Is there a gap in a qutrit chain with the moves 001 ↔ 010 and 212 ↔ 221?

Each site of an infinite chain has the states |0⟩, |1⟩, |2⟩, and H = Σhᵢ, where hᵢ acts on 3 consecutive sites as 2P₁ + 2P₂ + P₃, with orthogonal projectors on
P₁: 3|001⟩ − |010⟩
P₂: |212⟩ − |221⟩
P₃: |120⟩
Bound Δ, the infimum of the positive spectrum over all finite defects and domain walls between zero-energy states.

Lower bounds on the levels εₘ are rounded down.

The moves conserve the counts N(1) and N(2). Up to period 3, the repeating patterns on which no term acts are 0, 1, 2, 02, 002, 011, 021, 022 and 112.

On 4 sites, h₁+h₂ splits the strings on which it acts into connected classes:
0001 0010 0100: [[9,−3,0], [−3,10,−3], [0,−3,1]]/5, eigenvalues 0, 7/5, 13/5
0011 0101 (and 6 more with this spectrum): [[9,−3], [−3,1]]/5, eigenvalues 0, 2
0120 (and 4 more with this spectrum): 1
2120 2210: [[2,−1], [−1,1]], characteristic polynomial x² − 3x + 1, eigenvalues (3 − √5)/2, (3 + √5)/2
2122 2212 2221: [[1,−1,0], [−1,2,−1], [0,−1,1]], eigenvalues 0, 1, 3

On 5 sites, h₁+h₂+h₃ has these lowest classes:
00120 01020: [[14,−3], [−3,1]]/5, characteristic polynomial 5x² − 15x + 1, eigenvalues (15 − √205)/10, (15 + √205)/10
01120 (and 17 more with this spectrum): 1
02120 02210 (and 4 more with this spectrum): [[2,−1], [−1,1]], characteristic polynomial x² − 3x + 1, eigenvalues (3 − √5)/2, (3 + √5)/2
02122 02212 02221 (and 1 more with this spectrum): [[1,−1,0], [−1,2,−1], [0,−1,1]], eigenvalues 0, 1, 3
12001 12010: [[14,−3], [−3,6]]/5, eigenvalues 1, 3
21212 21221 22112 22121 22211: [[2,−1,−1,0,0], [−1,2,0,−1,0], [−1,0,1,0,0], [0,−1,0,2,−1], [0,0,0,−1,1]], characteristic polynomial x(x² − 3x + 1)(x² − 5x + 5), eigenvalues 0, (3 − √5)/2, (5 − √5)/2, (3 + √5)/2, (5 + √5)/2
21220 22120 22210: [[1,−1,0], [−1,3,−1], [0,−1,1]], characteristic polynomial (x − 1)(x² − 4x + 1), eigenvalues 2 − √3, 1, 2 + √3
21222 22122 22212 22221: [[1,−1,0,0], [−1,2,−1,0], [0,−1,2,−1], [0,0,−1,1]], characteristic polynomial x(x − 2)(x² − 4x + 2), eigenvalues 0, 2 − √2, 2, 2 + √2

Lower bounds. Let εₘ be the least nonzero level of m consecutive terms with open ends. Terms more than 2 apart commute, so their products are ≥ 0, and ‖h‖ ≤ 2. Squaring the block and adding its translates, as Knabe did, then gives Δ ≥ (mεₘ − 2² × 2)/(m − 2), which no length below makes positive. A semidefinite program also looks for a γ for which H² − γH splits into positive m-term pieces and positive distant products, so Δ ≥ γ.
m | largest matrix | εₘ ≥ | in the class of | unknowns in the program | γ | seconds
3 | 5 | 0.0682 | 00120 | 21 | fails (≈ −1.2) | 0.08
4 | 9 | 0.00688 | 000120 | 113 | fails (≈ −0.86) | 0.2
5 | 14 | 0.000752 | 0000120 | – | not run | 0.2
6 | 28 | 0.00008 | 00000120 | – | not run | 0.4

Upper bounds. H maps a finite defect in such patterns only to other shapes and positions of it, and any positive level among these is at least Δ (z is the Bloch phase per step, tried at ±1). A search of hundreds of defects for low levels gave these examples:
- …000 22 111… and …000 212 111… form a closed class, which stays in place. On it H = [[1,−1], [−1,1]]. Here there is 1 zero mode, and the next level is 2.
- …000 1 000… only hops, in steps of 1. On it 5H = 10 − 3z − 3z⁻¹. At z = 1 this is 4/5.
- …222 1 222… only hops, in steps of 1. On it H = 2 − z − z⁻¹. Its rank is 0 at z = 1 but 1 at z = −1. So a band rises continuously from zero, as about 1.0 times the squared change in wave number.

Hence Δ = 0, and no block of any length could give a positive bound.